Spin conditions in density-matrix bounds: dichlorodifluoromethane (CCl₂F₂) with C–F1 at 1.9 Å, (6e, 6o)

The model geometry is C2v, with these bond lengths in Å: each C–F 1.33; each C–Cl 1.77. Angles: F1–C–F2 107°, Cl1–C–Cl2 111°. From there C–F1 is set to 1.9 Å, the pieces moving rigidly. H is the Coulomb Hamiltonian of 6 electrons in the 6 natural orbitals of a CASSCF/6-31G solution, averaged equally over ³A′ and ¹A′, with 26 inner orbitals (16 a′, 10 a″) kept full. This finite model is defined by its integrals in double precision, and its lower bounds say nothing about the continuum.

Orbitals (Cs labels; main atomic weights):
1 (a′): σ(C–Cl); Cl 3p 50%, C 2s 31%
2 (a″): σ(C–Cl); Cl 3p 62%, C 2p 37%
3 (a′): σ(C–F1); F1 2p 62%, C 2p 25%
4 (a′): σ*(C–F1); C 2p 39%, F1 2p 38%
5 (a′): σ*(C–Cl); Cl 3p 44%, C 2p 26%
6 (a″): σ*(C–Cl); C 2p 52%, Cl 3p 36%

The determinant Φ with occupations |221100⟩ and unpaired spins up lies at −1155.3806 hartree. E is H's lowest triplet eigenvalue, in millihartree (mEh) from there, and −E will be called the correlation energy. How much does each way of imposing the spin tighten the lower bound, and can the bounds order the triplet and the singlet of this H?

Energy bounds are rounded outwards (lower ones down, upper ones up). The gaps and percentages that follow come from the printed numbers.

⟨H⟩ is linear in the one- and two-electron density matrices (the moments), so its minimum under conditions that every state obeys is a lower bound, here certified in interval arithmetic. The minimizing moments are called the optimum. With annihilators a, occupations n = a†a and their total N, ⟨B†B⟩ ≥ 0 for any linear combination B of monomials aa (D), a†a† (Q) or a†a (G). For aaa (T1) or a†aa (T2), the three-electron terms cancel in ⟨B†B + BB†⟩ ≥ 0. T2′ is ⟨B†B + CC†⟩ ≥ 0, where C is of type a†aa and B adds single annihilators to it.

Full CI (93 ³A′ functions) gives a state Ψ with the leading weights |221100⟩ 0.963, |111111⟩ 0.011, |201102⟩ 0.0069, |021120⟩ 0.0061, |201120⟩ 0.0027, |211101⟩ 0.0013 and occupations 1.970, 1.961, 1.000, 1.000, 0.036, 0.033. Ψ proves E ≤ −47.161 and is numerically exact, so a lower bound's gap to that is its own slack. The lowest singlet (¹A′, led by |222000⟩ 0.869, |220200⟩ 0.092) is at most −174.443, the lowest quintet (⁵A″, led by |211110⟩ 0.864, |121101⟩ 0.107) is at most 368.4 and the lowest septet (⁷A′, led by |111111⟩ 1.00) is at most 841.2.

With only ⟨X(N − 6)⟩ = 0, for X = 1 or a†a, every spin is admitted, so the singlet caps the bound at −174.443. ⟨X(S_z − 1)⟩ = 0 admits every S ≥ 1. ⟨S²⟩ = 2 on spin-averaged moments admits mixtures, such as 5/6 singlet and 1/6 septet (5/6×0 + 1/6×12 = 2). Those trial states give 5/6×(−174.443) + 1/6×841.2 ≈ −5.2, which is above E, so this mixture does no harm. One can also fix ⟨S²⟩ together with any S_z of the triplet. In the top component, S_z = 1, which is Ψ's and has 4 ↑ and 2 ↓ electrons, ⟨S₋S₊⟩ = 2 − 1×2 = 0, so ⟨XS₊⟩ = 0 as well.

Lower bounds on E, with gaps over the correlation energy:
imposed | moments | DQG | DQG+T1 | DQG+T1+T2′ | seconds | ⟨S²⟩ at DQG
no spin | 204 | −182.8 (288%) | −176.6 (274%) | −174.8 (271%) | 0.04/0.08/0.4 | 0.00
S², averaged | 204 | −64.97 (38%) | −49.21 (4.3%) | −48.136 (2.1%) | 0.04/0.08/0.4 | 2.00
S_z = 1 alone | 500 | −49.85 (5.7%) | −47.403 (0.51%) | −47.186 (0.053%) | 0.2/0.3/2.1 | 2.00
S², S_z = 0 | 500 | −64.95 (38%) | −49.087 (4.1%) | −47.962 (1.7%) | 0.2/0.3/2.0 | 2.00
S², S_z = 1, S₊ | 500 | −49.78 (5.6%) | −47.402 (0.51%) | −47.183 (0.047%) | 0.2/0.3/2.1 | 2.00

The top component closes 85% of the averaged DQG gap. In a true triplet, the projection theorem gives that component's n↑, n↓ = n/2 ± 1/2 ⟨s·S⟩ for an orbital with occupation n and spin s. At the DQG optima (uncertified):
orbital | n↑, n↓ in Ψ | top component | averaged n | averaged ⟨s·S⟩ | implied n↑, n↓
1 | 0.986, 0.984 | 0.985, 0.982 | 1.947 | 0.023 | 0.985, 0.962
2 | 0.982, 0.979 | 0.982, 0.976 | 1.932 | 0.038 | 0.985, 0.947
3 | 0.998, 0.002 | 0.998, 0.004 | 1.092 | 0.940 | 1.016, 0.076
4 | 0.997, 0.002 | 0.995, 0.003 | 0.908 | 0.934 | 0.921, −0.013
5 | 0.018, 0.017 | 0.020, 0.018 | 0.060 | 0.031 | 0.046, 0.015
6 | 0.018, 0.016 | 0.020, 0.017 | 0.061 | 0.034 | 0.048, 0.014
No triplet has n₃↑ = 1.016 or n₄↓ = −0.013.

Even in the top component, the DQG optimum violates T1, for example on orbitals 1, 2 [σ(C–Cl)] and 5, 6 [σ*(C–Cl)]. Take B₁ = a₆↓a₆↑a₂↑ and B₂ = a₆↑a₅↑a₁↓ (braces are anticommutators).
rounded mean of | Ψ | DQG
{B₁†, B₁} = n₂↑n₆↑n₆↓ + (1−n₂↑)(1−n₆↑)(1−n₆↓) = 1 − n₂↑ − n₆↑ − n₆↓ + n₂↑n₆↑ + n₂↑n₆↓ + n₆↑n₆↓ | 0.0043 | 0.0023
{B₂†, B₂} = n₁↓n₅↑n₆↑ + (1−n₁↓)(1−n₅↑)(1−n₆↑) | 0.0015 | 0.0002
{B₁†, B₂} = −[n₆↑ + (1−n₆↑)]a†₂↑a†₆↓a₅↑a₁↓ = −a†₂↑a†₆↓a₅↑a₁↓ | −0.0018 | −0.0024
In the last column the cross term's size exceeds the Cauchy–Schwarz limit √(0.0023×0.0002) = 0.0007. For B = B₁ + B₂, ⟨B†B + BB†⟩ = 0.0023 + 0.0002 − 2×0.0024 = −0.0023, against 0.0022 in Ψ. Alone, this 2×2 block gives E ≥ −49.74, closing 1.5% of the gap.

There too, the DQG optimum violates T2, for example on orbitals 1, 2 [σ(C–Cl)] and 5, 6 [σ*(C–Cl)]. Take B₁ = a†₅↑a₆↓a₂↓ and B₂ = a†₂↑a₂↓a₁↓.
rounded mean of | Ψ | DQG
{B₁†, B₁} = n₂↓(1−n₅↑)n₆↓ + (1−n₂↓)n₅↑(1−n₆↓) = n₅↑ − n₂↓n₅↑ + n₂↓n₆↓ − n₅↑n₆↓ | 0.0044 | 0.0041
{B₂†, B₂} = n₁↓(1−n₂↑)n₂↓ + (1−n₁↓)n₂↑(1−n₂↓) | 0.0011 | 0.0003
{B₁†, B₂} = −[n₂↓ + (1−n₂↓)]a†₂↑a†₆↓a₅↑a₁↓ = −a†₂↑a†₆↓a₅↑a₁↓ | −0.0018 | −0.0024
In the last column the cross term's size exceeds the Cauchy–Schwarz limit √(0.0041×0.0003) = 0.0011. For B = B₁ + 2B₂, ⟨B†B + BB†⟩ = 0.0041 + 4×0.0003 − 4×0.0024 = −0.0043, against 0.0016 in Ψ. Alone, this 2×2 block gains next to nothing.

With averaged moments, the DQG optimum violates T1, for example on orbitals 2 [σ(C–Cl)], 4 [σ*(C–F1)] and 6 [σ*(C–Cl)]. Take B₁ = a₆↑a₄↑a₂↓ and B₂ = a₆↑a₄↓a₂↑.
rounded mean of | averaged Ψ | DQG
{B₁†, B₁} = n₂↓n₄↑n₆↑ + (1−n₂↓)(1−n₄↑)(1−n₆↑) = 1 − n₂↓ − n₄↑ − n₆↑ + n₂↓n₄↑ + n₂↓n₆↑ + n₄↑n₆↑ | 0.007 | 0.008
{B₂†, B₂} = n₂↑n₄↓n₆↑ + (1−n₂↑)(1−n₄↓)(1−n₆↑) | 0.005 | −0.001
{B₁†, B₂} = [n₆↑ + (1−n₆↑)]a†₂↓a†₄↑a₄↓a₂↑ = a†₂↓a†₄↑a₄↓a₂↑ | 0.000 | 0.010
The last column's −0.001 for B₂ is already impossible, and the cross term makes it worse. For B = B₁ − B₂, ⟨B†B + BB†⟩ = 0.008 − 0.001 − 2×0.010 = −0.013, against 0.012 in the averaged Ψ.

The singlet is bounded with averaged moments and ⟨S²⟩ = 0. With the top component's bounds and the two trial energies, that encloses its height above the triplet.
conditions | singlet ≥ | at least | at most
DQG | −182.75 | −182.75 − (−47.161) = −135.589 | −174.443 − (−49.78) = −124.663
DQG+T1 | −176.50 | −176.50 − (−47.161) = −129.339 | −174.443 − (−47.402) = −127.041
DQG+T1+T2′ | −174.754 | −174.754 − (−47.161) = −127.593 | −174.443 − (−47.183) = −127.260
DQG proves that the singlet is the lower of the two in these orbitals, and the last rung pins the splitting to a width of 0.333, or 0.26% of the trial energies' difference.